Weighted clusters for the spin-1/2 XXZ model on the rhombus-decorated diamond lattice, Δ = 0.5

Spins 1/2 sit on the infinite diamond lattice with every bond replaced by two paths of two bonds. Its 3D cell has ten sites (A1, A2, B1 to B8), and B7(0,0,−1) is B7 shifted by (0,0,−1) cells. Each cell's 16 bonds are equivalent, with J = 1: A1–B1, A1–B2, A1–B3, A1–B4, A1–B5, A1–B6, A1–B7(0,0,−1), A1–B8(0,1,0), A2–B1, A2–B2, A2–B3(0,−1,0), A2–B4(0,0,1), A2–B5(−1,0,0), A2–B6(−1,0,0), A2–B7, A2–B8.
H = Σ J (SˣᵢSˣⱼ + SʸᵢSʸⱼ + Δ SᶻᵢSᶻⱼ) counts each bond once, with Δ = 0.5 and ħ = 1. Bound the ground-state energy per site, e.

Bounds are rounded outwards (lower ones down, upper ones up). Gaps and percentages come from the printed numbers.

Let t be the mean of ⟨SˣSˣ + SʸSʸ⟩ over the bonds and z that of ⟨SᶻSᶻ⟩ over the bonds. Then e = 1.6 t + 0.8 z. One bond splits by its total Sᶻ, with levels −0.625, 0.375, 0.125. Term by term, e ≥ −(8/5) × 0.625 = −1.0000.

Any state bounds e from above. These repeat a unit along the given cell vectors, perhaps with commuting or disjoint gates on top, so that interval arithmetic can evaluate them on the infinite lattice.
optimized unit | repeated by | e ≤
ten unentangled spins | (1,0,0) (0,1,0) (0,0,1) | −0.4 + 10⁻⁶
ten spins with 16 commuting gates exp(−iθSᶻSᶻ), one a bond, in local axes | (1,0,0) (0,1,0) (0,0,1) | −0.4535
one 10-site cluster | (1,0,0) (0,1,0) (0,0,1) | −0.4347
one 10-site cluster joined by two 4-site gates | (1,0,0) (0,1,0) (0,0,1) | −0.4545

For Anderson's cluster bound, spread one cell's total couplings, 16 for t and 8 for z, over the matching terms in a cluster, to make an operator W. Averaged over its symmetry copies, ⟨W⟩ = 10e in the ground state, so e ≥ λ/10 for its lowest eigenvalue λ. The weights can be tuned, and other terms added with weights that cancel over equivalent places, since neither changes that average. These are six of 36 clusters tried with tuned weights, each the best trade-off of bound and simplicity in its size range, except IV, picked as a weaker contrast:
I, A1 with four of its eight neighbours: A1, B1, B4, B6, B8(0,1,0)
II, A1 with six of its eight neighbours: A1, B3, B5, B7(0,0,−1), B4, B6, B8(0,1,0)
III, A1 with its eight neighbours: A1, B1, B2, B3, B4, B5, B6, B7(0,0,−1), B8(0,1,0)
IV, a bond with four of its eight neighbours and three further sites: A1, B1, A2, B4, B6, B8(0,1,0), A2(1,0,0), A2(0,1,0), A2(0,0,−1)
V, A1 with its eight neighbours and three further sites: A1, B1, B2, B3, B5, B7(0,0,−1), B4, B6, B8(0,1,0), A2(1,0,0), A2(0,1,0), A2(0,0,−1)
VI, A1 with its eight neighbours and four further sites: A1, B1, B2, B3, B4, B5, B6, B7(0,0,−1), B8(0,1,0), A2, A2(1,0,0), A2(0,1,0), A2(0,0,−1)

The table has certified lower bounds on e, with the number of free weights in brackets. The gap is from a row's best bound to the best trial state's energy, relative to that energy's magnitude, 0.4545.
cluster | sites | bonds | equal weights | tuned weights | added pair terms | added four-site terms | gap | seconds
I | 5 | 4 | −0.5425 | none free | none free | none free | 19% | <0.1
II | 7 | 6 | −0.4965 | none free | none free | none free | 9.2% | 0.1
III | 9 | 8 | −0.4730 | none free | none free | none free | 4.1% | 0.4
IV | 9 | 8 | −0.6263 | −0.5301 (2) | none free | none free | 17% | 0.6
V | 12 | 14 | −0.5302 | −0.4704 (4) | −0.4694 (12) | not run | 3.3% | 2
VI | 13 | 16 | −0.5377 | −0.4688 (2) | none free | not run | 3.1% | 1
On VI, tuned weights close 83% of the gap from −0.5377 and added pair terms none. The 7 sites of II beat the 9 of IV by 0.0336.

Number the sites of V from 1 to 12. Each row's terms share its weight evenly.
for | terms | equal weight | mean in a ground state of that W | tuned weight
t | 1–2, 1–3 | 16/7 | −0.285 | 3.2
t | 1–4, 1–5, 1–6, 1–7, 1–8, 1–9 | 48/7 | −0.243 | 12.1
t | 4–11, 5–10, 6–12, 7–12, 8–10, 9–11 | 48/7 | −0.346 | 0.7
z | 1–2, 1–3 | 8/7 | −0.037 | 2.6
z | 1–4, 1–5, 1–6, 1–7, 1–8, 1–9 | 24/7 | −0.036 | 5.3
z | 4–11, 5–10, 6–12, 7–12, 8–10, 9–11 | 24/7 | −0.129 | 0.1
Equal weights let t be −0.346 on 4–11 but −0.243 on the equivalent 1–4. Tuning gives these two terms the weights 0.12 and 2.0, and both means become −0.277 in a mixture of the tuned W's lowest states. For total Sᶻ = 0, 1, 2, 3, 4, W's lowest levels are −4.7039, −4.6795, −4.5925, −4.3962, −4.0365, and no other sector goes below the least of them. With these rounded weights, interval Cholesky factorization proves W ≥ −4.7039, so e ≥ −0.4704.

That optimum still tells apart operators that the lattice makes equivalent. Added terms equalize the set below, the best of up to four tried, using one of the eight further free weights.
added terms | mean beforehand | weight
Sᶻ₂Sᶻ₁₀, Sᶻ₃Sᶻ₁₀, Sᶻ₂Sᶻ₁₁, Sᶻ₃Sᶻ₁₁, Sᶻ₂Sᶻ₁₂, Sᶻ₃Sᶻ₁₂ | −0.022 | −0.7
Sᶻ₄Sᶻ₁₀, Sᶻ₆Sᶻ₁₀, Sᶻ₇Sᶻ₁₀, Sᶻ₉Sᶻ₁₀, Sᶻ₅Sᶻ₁₁, Sᶻ₆Sᶻ₁₁, Sᶻ₇Sᶻ₁₁, Sᶻ₈Sᶻ₁₁, Sᶻ₄Sᶻ₁₂, Sᶻ₅Sᶻ₁₂, Sᶻ₈Sᶻ₁₂, Sᶻ₉Sᶻ₁₂ | −0.015 | 0.7
The six earlier weights are now 1.9, 13.4, 0.7, 3.8, 3.7, 0.5. With this rounding, W ≥ −4.6989, so e ≥ −0.4699, a gain of 0.0005. The table's −0.4694 comes from a separate certificate, with all twelve free weights tuned to seven decimals.

The best lower bound is the table's entry for VI with tuned weights, whose certificate isn't printed. So −0.4688 ≤ e ≤ −0.4545, which is 0.0545 to 0.0688 below the unentangled state's −0.4. Quantum Monte Carlo on 640 sites at temperature 1/40 gives an uncertified −0.4562 ± 0.0002, 88% of the way from the lower bound to the upper.
uncertified mean | optimum of cluster VI | best trial state | difference × coefficient in e
t | −0.2752 | −0.2638 | 0.0182
z | −0.0356 | −0.0406 | −0.0040
The last column adds up to 0.0142, which differs from cluster VI's gap of 0.0143 owing to rounding.

Retuning cluster V, without added terms, at other values of Δ gives these bounds, beside its uncertified means:
Δ | e ≥ | t | z
−0.1 | −0.4389 | −0.28 | −0.03
0.1 | −0.4490 | −0.28 | −0.03
0.3 | −0.4595 | −0.28 | −0.03
0.7 | −0.4817 | −0.28 | −0.04
0.9 | −0.4934 | −0.27 | −0.04
1.3 | −0.5956 | −0.09 | −0.21
Used as a trial state at another Δ, the original ground state has energy e + (1.6 z)(Δ − 0.5), which can't be below that row's bound. Since e ≤ −0.4545, Δ = 0.9 gives z ≥ (−0.4934 + 0.4545)/0.64 ≥ −0.061 and Δ = −0.1 gives z ≤ (−0.4389 + 0.4545)/(−0.96) ≤ −0.016.